Building a superpotential for a power-law potential in four dimensions, one function at a time

In the continuum in four dimensions, H = −∇² + V(r) (ħ = 1, mass ½), with V(r) = r. Bound the lowest level E with ℓ = 0 and with ℓ = 2 by factorizing H. Errors are relative to the kinetic energy.

Bounds are rounded outwards (lower ones down, upper ones up). Errors come from the printed numbers, unless stated otherwise.

For ℓ = 0 and any φ(r), let A = d/dr − 3/(2r) + φ. On reduced radial functions H = A†A + L, where L = V + φ′ + 3φ/r − φ², so E ≥ inf L (Barta), as A†A ≥ 0. If the solution of Au = 0 has a finite norm and energy, it gives the upper bound ⟨L⟩. Maximizing inf L is a convex problem. Of 32 candidate terms, each step adds the one that does best and can be rounded and proved in interval arithmetic, with near ties going to the shorter formula. A few of the others, picked by rank, are compared with it, using unrounded and uncertified optima. The tables give each step's bounds, L at a few radii, and the time to round and prove the lower bound. Errors are measured from the middle of the node count's interval.

1. Alone, r e^(−0.2r) leaves an error of 6.9%. Using r/√(4 + r²) instead would make it 1.8 times as large, and using √r instead would make it 1.9 times as large. With φ = 0.71r e^(−0.2r), L = r + 2.84e^(−0.2r) − 0.142r e^(−0.2r) − 0.5041r²e^(−0.4r) ≥ 2.806, tightest at r ≈ 1.9.
2. Adding r/√(4 + r²) removes 68% of the error. That gain would be 56% as large with r e^(−0.25r²), under 1% with e^(−r) and under 1% with a constant. With φ = 1.5r e^(−0.2r) − 1.462r/√(4 + r²), L = r + 6e^(−0.2r) − 0.3r e^(−0.2r) − 5.848/√(4 + r²) − 2.25r²e^(−0.4r) + 4.386r²e^(−0.2r)/√(4 + r²) − 2.137444r²/(4 + r²) + 1.462r²/(4 + r²)^(3/2) ≥ 2.851, tightest at r ≈ 1.0 and 2.4.
3. Adding r e^(−0.04r²) removes 24% of the error. That gain would be 15% as large with √r, under 1% with a constant and under 1% with 1/r. With φ = 2.3r e^(−0.2r) − 2.3r/√(4 + r²) − 0.273r e^(−0.04r²), φ′ = 0.46(5 − r)e^(−0.2r) − 9.2/(4 + r²)^(3/2) + 0.01092(2r² − 25)e^(−0.04r²) and L ≥ 2.856, tightest at r ≈ 1.3 and 2.7.
4. Adding r/√(25 + r²) removes 98% of the error. That gain would be 99.7% as large with r e^(−0.5r). With φ = 0.94r e^(−0.2r) − 0.425r/√(4 + r²) − 0.3294r e^(−0.04r²) + 1.5998r/√(25 + r²), φ′ = 0.188(5 − r)e^(−0.2r) − 1.7/(4 + r²)^(3/2) + 0.013176(2r² − 25)e^(−0.04r²) + 39.995/(25 + r²)^(3/2) and L ≥ 2.87172, tightest at r ≈ 1.1, 2.3 and 4.2.
5. Adding r e^(−r) removes 45% of the error. That gain would be 53% as large with r/√(0.25 + r²). With φ = 0.6r e^(−0.2r) − 0.199r/√(4 + r²) − 0.2468r e^(−0.04r²) + 1.96607r/√(25 + r²) + 0.07107r e^(−r), φ′ = 0.12(5 − r)e^(−0.2r) − 0.796/(4 + r²)^(3/2) + 0.009872(2r² − 25)e^(−0.04r²) + 49.15175/(25 + r²)^(3/2) + 0.07107(1 − r)e^(−r) and L ≥ 2.87189, tightest at r ≈ 1.3, 2.4 and 3.7.

A validated node count gives 2.872097737 < E < 2.872097738, with a kinetic energy near 0.957.
step | lower | error | upper | error | L(0.4) | L(1.2) | L(1.8) | L(2.7) | L(4) | time
1 | 2.806 | 6.9% | u ∉ L² | – | 2.900 | 2.851 | 2.808 | 2.884 | 3.392 | 10 ms
2 | 2.851 | 2.2% | u ∉ L² | – | 2.917 | 2.855 | 2.859 | 2.860 | 3.183 | 40 ms
3 | 2.856 | 1.7% | u ∉ L² | – | 3.090 | 2.858 | 2.864 | 2.856 | 3.017 | 60 ms
4 | 2.87172 | 0.039% | 2.87209795 | 0.000022% | 2.87694 | 2.87179 | 2.87202 | 2.87199 | 2.87202 | 0.1 s
5 | 2.87189 | 0.022% | 2.87209802 | 0.000030% | 2.87600 | 2.87192 | 2.87197 | 2.87193 | 2.87212 | 0.2 s

Refitting without one term multiplies the final unrounded error by 2.4 (r e^(−0.2r)), 1.6 (r/√(4 + r²)), 3.4 (r e^(−0.04r²)), 7.8 (r/√(25 + r²)) and 1.8 (r e^(−r)). At step 3 the dual optimum (uncertified), the lowest-energy distribution that these terms can't rule out, puts probabilities 0.534 and 0.466 at r ≈ 1.31 and 2.61. Its ⟨r⟩ ≈ 1.92 and ⟨V⟩ ≈ 1.92 compare with the true 1.91 and 1.91.

For ℓ = 2, L = V + φ′ + 7φ/r − φ².

1. Alone, √r leaves an error of 6.3%. Using r e^(−0.1r) instead would make it about the same, and using r/(25 + r²) instead would make it 1.4 times as large. With φ = 0.7√r, L = 5.25/√r + 0.51r ≥ 4.561, tightest at r ≈ 3.0. Here u = r^(7/2) exp(−7r^(3/2)/15).
2. Adding r/√(100 + r²) removes 94% of the error. That gain would be 99% as large with r/(100 + r²). With φ = 0.31√r + 2.332r/√(100 + r²), L = 2.325/√r + 0.9039r + 18.656/√(100 + r²) − 1.44584r^(3/2)/√(100 + r²) − 5.438224r²/(100 + r²) − 2.332r²/(100 + r²)^(3/2) ≥ 4.6523, tightest at r ≈ 2.6 and 5.2. Here u = r^(7/2) exp(−31r^(3/2)/150 − 2.332√(100 + r²)).
3. Adding r/√(4 + r²) removes 88% of the error. That gain would be 96% as large with r/(1 + r²). With φ = 0.084√r + 2.83r/√(100 + r²) + 0.2943r/√(4 + r²), φ′ = 0.042/√r + 283/(100 + r²)^(3/2) + 1.1772/(4 + r²)^(3/2) and L ≥ 4.65745, tightest at r ≈ 2.0 and 3.8.

A validated node count gives 4.65816695 < E < 4.65816697, with a kinetic energy near 1.55.
step | lower | error | upper | error | L(1) | L(2.2) | L(3.1) | L(4) | L(6) | time
1 | 4.561 | 6.3% | 4.6654 | 0.47% | 5.760 | 4.662 | 4.563 | 4.665 | 5.203 | 8 ms
2 | 4.6523 | 0.38% | 4.658233 | 0.0043% | 4.885 | 4.6558 | 4.6545 | 4.6564 | 4.6577 | 40 ms
3 | 4.65745 | 0.046% | 4.6581729 | 0.00038% | 4.65935 | 4.65750 | 4.65778 | 4.65753 | 4.6973 | 90 ms

At step 3 the dual optimum (uncertified), the lowest-energy distribution that these terms can't rule out, puts probabilities 0.39 and 0.61 at r ≈ 2.09 and 3.75. Its ⟨r⟩ ≈ 3.10 and ⟨V⟩ ≈ 3.10 compare with the true 3.11 and 3.11.

These factorizations alone put the excitation energy between 1.78535 and 1.78629.